Barta's bound for the Heisenberg model on an open chain of 6

For 6 spins 1/2, H = Σ Sᵢ·Sⱼ over 5 bonds: 1–2, 2–3, 3–4, 4–5, 5–6. Bound the lowest energy E with total Sᶻ = 0, and the step from E to the lowest energy with Sᶻ = 1.

Bounds are rounded outwards (lower ones down, upper ones up) unless marked “about”. Errors and the step's range come from the printed bounds.

Rotating the sublattice {1,3,5} by π about z (Marshall) makes every exchange element −1/2, so E ≥ min Hψ/ψ for any ψ > 0 on the 20 configurations with 3 spins down. By Lieb–Mattis the ground state has spin (3 − 3)/2 = 0, so E is its energy. If a counts antiparallel bonds, ψ = 1 has Hψ/ψ = 1.25 − a. As a is at most 5 and averages 5×2×3×3/(6×5) = 3, −3.75 ≤ E ≤ −1.750.

Take ψ = tᵃ with t = 1.43. Exchanging an antiparallel bond's spins adds −½t^(the change in a) to the diagonal energy. The worst configuration at each a:
a | configurations | down spins of the worst | Hψ/ψ
5 | 2 | {1,3,5} | −1.25 − ½(2t⁻¹ + 3t⁻²) ≥ −2.683
4 | 4 | {2,3,5} | −0.75 − ½(t + 1 + t⁻¹ + t⁻²) ≥ −2.560
3 | 8 | {1,4,5} | −0.25 − ½(t² + 2t) ≥ −2.703
2 | 4 | {2,3,4} | 0.25 − ½(t² + t) ≥ −1.488
1 | 2 | {1,2,3} | 0.75 − ½(t²) ≥ −0.273
So E ≥ −2.703. Raising t worsens the row a = 3, and lowering it a = 5. Numerically, those values of a hold 19% and 40% of the true state's weight.

For comparison, H is the sum of the stars of 1 and 2 bonds around {1,3,5}, with the minima −(1 + 2)/4 and −(2 + 2)/4, so E ≥ −0.75 − 2×1 = −2.75.

The eigenvector certifies −2.493578 ≤ E ≤ −2.493577. Barta's and Rayleigh's bounds, each optimized, with parameters counted after symmetry and errors relative to that upper end:
  tᵃ (1 parameter): −2.691 (7.9%) and −2.419 (3.0%)
  a factor per bond (3 parameters): −2.548 (2.2%) and −2.4888 (0.19%)
  + pairs at distance 2 (5 parameters): −2.541 (1.9%) and −2.4922 (0.055%)
  + all pairs (6 parameters): −2.493578 (<0.001%) and −2.493577 (<0.001%)
Rayleigh's best t is about 1.724, and at its unrounded value Barta's bound is about −3.5.

With 2 spins down, such functions give [−2.001996, −2.001995]. So by them alone the singlet–triplet gap lies between −2.001996 + 2.493577 = 0.491581 and −2.001995 + 2.493578 = 0.491583. That sector's eigenvector certifies [−2.001996, −2.001995], and the two eigenvectors put the difference in [0.491581, 0.491583].